Closed-form bounds for a benzenoid C₃₄H₂₀ hydrocarbon of eight rings in the Hubbard model

The molecule is C₃₄H₂₀, with the SMILES c1ccc2c(c1)ccc1cc3ccc4c5ccc6ccccc6c5c5ccccc5c4c3cc12. Its 34 carbons, numbered in that order, have one π orbital each, and the 41 bonds are 1–2–3–4–5–6, 7–8–…–34, 1–6, 4–34, 5–7, 9–34, 11–32, 14–31, 15–24, 18–23 and 25–30. The Hamiltonian is H = −t Σ hᵢⱼ + U Σ nᵢ↑nᵢ↓, where hᵢⱼ = Σσ (c†ᵢσ cⱼσ + h.c.) hops along a bond. Here t = 1 and U = 6, so energies are in units of t.

We bracket E₀, the lowest energy of this finite lattice model with 34 π electrons, from the bond graph and its spectrum. Working figures are rounded, while bounds come from interval arithmetic.

Bounds are rounded outwards (lower ones down, upper ones up), and working figures to the nearest. Gaps and percentages come from the printed bounds.

The graph is bipartite, with the 17 atoms 1, 3, 5, 8, 10, 12, 14, 16, 18, 20, 22, 24, 26, 28, 30, 32 and 34 on one sublattice and 17 on the other, so by Lieb's theorem the ground state has spin 0. Its adjacency matrix A has no zero eigenvalues, and the eigenvalues are ±x, where y = x² solves y¹⁷ − 41y¹⁶ + 758y¹⁵ − … − 2704 = 0. So x = 2.6155, 2.4469, 2.2324, 2.0587, 1.8585, 1.6744, 1.4812, 1.4142 (twice), 1.2626, 1.1277, 1 (twice), 0.8114, 0.6975, 0.5452 and 0.4366. Dropping the repulsion gives E₀ ≥ −2Σx ≥ −48.154.

Langer and Mattis's bound splits H − 51 by spin, into two copies of Tσ + 1.5Σsᵢ(nᵢσ − ½), where Tσ is one spin's hopping and sᵢ = 2nᵢ,−σ − 1 = ±1 is conserved. With s the diagonal matrix of those signs, each is at least −½tr√(A² + 2.25 − 1.5(As + sA)). Changing sign on one sublattice reverses only the last term, so by concavity it can be dropped:
E₀ ≥ 51 − tr√(A² + 2.25) ≈ 51 − 2(3.0151 + 2.8701 + 2.6895 + 2.5472 + 2.3883 + 2.2480 + 2.1081 + 2×2.0615 + 1.9607 + 1.8766 + 2×1.8028 + 1.7054 + 1.6542 + 1.5960 + 1.5622) = −20.9000, and the certified bound is E₀ ≥ −20.901.

Counting closed walks avoids the eigenvalues. From tr A² = 82, Jensen's inequality gives E₀ ≥ 51 − 34√(41/17 + 2.25) ≥ −22.410. The graph has 41 bonds, 62 two-bond paths, 96 three-bond paths, 14 three-armed stars and eight 6-cycles, so tr A⁴ = 2×41 + 4×62 = 330 and tr A⁶ = 2×41 + 12×62 + 6×96 + 12×14 + 12×8 = 1666. The Gauss rule with these moments of y = x² has nodes at the roots of 281y² − 1849y + 1732, 1.1312 and 5.4489, with weights 23.9160 and 10.0840. It can only overestimate √(y + 2.25), whose fourth derivative is negative, so E₀ ≥ −20.957, which recovers 96% of the 1.509 that Jensen lost.

For upper bounds, let the two spins fill the negative levels of −A with opposite staggered potentials ±Δ. At Δ = 2.6, with ω = √(x² + Δ²), each eigenvalue ±x contributes −x²/ω to the hopping energy and Δ/ω to the total staggered moment.

x | eigenvalues | ω | x²/ω | Δ/ω
2.6155 | 2 | 3.6879 | 1.8549 | 0.7050
2.4469 | 2 | 3.5703 | 1.6770 | 0.7282
2.2324 | 2 | 3.4269 | 1.4543 | 0.7587
2.0587 | 2 | 3.3164 | 1.2780 | 0.7840
1.8585 | 2 | 3.1959 | 1.0808 | 0.8135
1.6744 | 2 | 3.0925 | 0.9066 | 0.8407
1.4812 | 2 | 2.9923 | 0.7332 | 0.8689
1.4142 | 4 | 2.9597 | 0.6757 | 0.8785
1.2626 | 2 | 2.8904 | 0.5515 | 0.8995
1.1277 | 2 | 2.8340 | 0.4487 | 0.9174
1.0000 | 4 | 2.7857 | 0.3590 | 0.9333
0.8114 | 2 | 2.7237 | 0.2417 | 0.9546
0.6975 | 2 | 2.6919 | 0.1807 | 0.9659
0.5452 | 2 | 2.6565 | 0.1119 | 0.9787
0.4366 | 2 | 2.6364 | 0.0723 | 0.9862

The hopping energy is −25.3220, and the moment per atom is m = 0.87205. Each atom's double occupancy is (1 − mᵢ²)/4, and uneven moments only lower the total, so this spin-density wave's repulsion is at most 51(1 − m²) ≈ 12.2160, and E₀ ≤ −13.106. A self-consistent unrestricted determinant reaches −13.131, with |n↑ − n↓| = 0.89 (1, 2, 3, 6, 7, 8, 10, 12, 13, 16, 17, 19, 20, 21, 22, 26, 27, 28, 29, 33), 0.85 (24, 31) and 0.84 (4, 5, 9, 11, 14, 15, 18, 23, 25, 30, 32, 34) on the atoms in brackets.

A product of singlets puts the six-electron ground state on the hexagons {1, 2, 3, 4, 5, 6}, {9, 10, 11, 32, 33, 34}, {14, 15, 24, 25, 30, 31} and {18, 19, 20, 21, 22, 23} (at most −2.6485 each) and the two-electron one on 7–8, 12–13, 16–17, 26–27 and 28–29 (3 − √13 = −0.6056 each). The other 12 bonds average to zero, so E₀ ≤ −13.621.

With the product of singlets, −20.901 ≤ E₀ ≤ −13.621, a gap of 53% of that state's binding energy from separate atoms. Redoing the closed-form constructions at other U, with Δ retuned (to 0, the free determinant, for U ≤ 2), gives:

U | E₀ ≥ | ≤ spin-density wave | ≤ product of singlets | gap to the best of these
0.5 | −44.144 | −43.903 | −37.928 | 0.55%
1 | −40.593 | −39.653 | −34.212 | 2.4%
2 | −34.689 | −31.153 | −27.817 | 11%
4 | −26.348 | −18.780 | −18.816 | 40%
8 | −17.153 | −10.004 | −10.553 | 63%
16 | −9.690 | −5.092 | −5.472 | 77%